A bulk donor with Rashba coupling, in an in-plane Zeeman field

In effective atomic units, H = ½p² + 0.6(σ_xp_y − σ_yp_x) − 0.05σ_x − 1/r, with Pauli matrices σ. Enclose E, the lowest level with odd parity under x → −x combined with σ_x and odd parity in z, in the 3D continuum.

Bounds are rounded outwards (lower ones down, upper ones up). Gaps and percentages come from the printed numbers.

Without the attraction, H₀ has the lowest band ½p² − √((0.6p_y − 0.05)² + (0.6p_x)²). At its minimum the spin lies along the field, and the energy is E₀ = −0.6²/2 − 0.05 = −0.23. Below, a label (m, spin) stands for its normalized projection on the mirror sector.

Absorbing the coupling into a matrix gauge field costs at most (0.36 + 0.36)/2, so the diamagnetic inequality in z > 0 gives E ≥ −0.125 − 0.36 − 0.05 = −0.535. Giving 0.225p² to the attraction puts its lowest level in this sector, n = 2, at −0.125/0.45. Then the band of H₀ − 0.225p² starts at −0.6²/1.1 − 0.05 = −83/220. Together, E ≥ −0.6551. From above, the trial function r e^(−λr) with nℓ, m, spin = 2p, 0, ↑ has ⟨H⟩ = 0.5λ² − 0.5λ + 0.05, and λ = 0.5 gives E ≤ −0.075.

To prove E ≥ ε, show that H − ε has no negative eigenvalue. For a share t of the kinetic energy, write H − ε = [t(p² + λ²)/2 − 1/r] + W. The bracket is diagonal in the Sturmians, which are Coulomb functions with the common exponent λ and ⟨1/r⟩ = 1. Its entries are tλn − 1, with n = radial nodes + ℓ + 1, so only the first few are negative. If W ≥ 0, then W ≥ WP(PWP)⁻¹PW for any projector P (Aronszajn), and with P on a few Sturmians that leaves a finite matrix. For one function φ, with w = ⟨s, Wφ⟩ on each Sturmian s, the determinant changes sign, so that one negative eigenvalue is lifted, if ⟨φ, Wφ⟩ + Σw²/(tλn − 1) < 0. Sturmians left out of a table have w = 0.

Take t = 0.38, λ = 1 and ε = −0.54. Then the band of H₀ − 0.19p² starts at −0.6²/1.24 − 0.05 = −211/620. That is at least ε + tλ²/2 = −0.35, so W ≥ 0. For the single Sturmian φ with nℓ, m, spin = 2p, 0, ↑,
  Wφ = [1.24/r + 0.04 + 0.6(σ_xp_y − σ_yp_x) − 0.05σ_x]φ.
The table has each operator's element between s and φ at λ = 1. By scaling, w is their sum with the weights 0.04, 0.6 and −0.05, plus 1.24 for s = φ.
s (nℓ, m, spin) | overlap | σ_xp_y − σ_yp_x | σ_x | w | tλn − 1 | w²/(tλn − 1)
2p, 0, ↑ | 2 | 0 | −2 | 1.420 | −0.24 | −8.402
3p, 0, ↑ | −1 | 0 | 1 | −0.09000 | 0.14 | 0.05786
3d, 1, ↓ | 0 | −√2 | 0 | −0.8485 | 0.14 | 5.143
The last column and ⟨φ, Wφ⟩ = 1.420 add up to −1.8 < 0. That lifts the bracket's only negative entry, so E ≥ −0.54.

Now P takes all Sturmians with n ≤ N. The upper bound is Rayleigh–Ritz's in the same shells, with its own λ, and both are checked in interval arithmetic.
N | functions | λ | t | lower | upper | gap/binding | seconds, given λ
2 | 1 | 0.95 | 0.39 | −0.54 | −0.07 | 4.0 | 0.009
3 | 4 | 0.9 | 0.33 | −0.46 | −0.272 | 1.6 | 0.01
4 | 10 | 0.9 | 0.27 | −0.406 | −0.317 | 0.76 | 0.01
6 | 35 | 0.8 | 0.234 | −0.361 | −0.3430 | 0.15 | 0.02
8 | 84 | 0.8 | 0.216 | −0.3490 | −0.34693 | 0.018 | 0.03
11 | 220 | 0.8 | 0.21 | −0.347572 | −0.347515 | 4.8e-4 | 0.07
15 | 560 | 0.8 | 0.21 | −0.34753685 | −0.34753650 | 3.0e-6 | 0.4
The binding energy obeys 0.11753650 ≤ E₀ − E ≤ 0.11753685, and relative gaps use its lower end. The earlier lower bounds fall short of the best upper one by 159% (diamagnetic inequality), 262% (shared kinetic energy) and 164% (one-function projection).

Perturbation theory from −1/8 adds 0.05 at first order, and −0.36 (ℓ = 2) at second order. Its total, −0.4350, is below the best lower bound by 74% of the binding energy.

Keeping only the lowest angular momenta, at N = 11 and the same λ, with t searched afresh:
max ℓ | its weight in ψ at N = 15 (uncertified) | lower | upper
1 | 0.1959 | −0.54 | −0.07
2 | 0.3894 | −0.45 | −0.277
3 | 0.2333 | −0.404 | −0.320
4 | 0.1127 | −0.377 | −0.337
5 | 0.0445 | −0.360 | −0.3438

The best Ritz function's moments (uncertified), with the first trial's in brackets, are ⟨1/r⟩ ≈ 0.257 (0.250), ⟨r⟩ ≈ 4.83 (5.00), ⟨σ_xp_y − σ_yp_x⟩ ≈ −0.676 (0) and ⟨σ_x⟩ ≈ 0.326 (−1.00).

Other levels, bounded the same way:
sector | level | lower | upper | level − E ≥ | ≤
even mirror parity, even in z | 1 | −0.83422 | −0.83421 | −0.48669 | −0.48667
odd mirror parity, even in z | 1 | −0.76179 | −0.76178 | −0.41426 | −0.41424
even mirror parity, odd in z | 1 | −0.39096 | −0.39095 | −0.04343 | −0.04341

The sector's lowest level of H + gσ_x is concave in g, and its slope is the mean ⟨σ_x⟩. So the chords between lower bounds at ±g and E ≤ −0.34753650 enclose that mean.
g | lower at g | lower at −g | mean ≥ | ≤
0.01 | −0.34519460 | −0.35156884 | 0.23 | 0.41
0.002 | −0.34691924 | −0.34822224 | 0.308 | 0.343
0.0002 | −0.34747198 | −0.34760240 | 0.3226 | 0.3295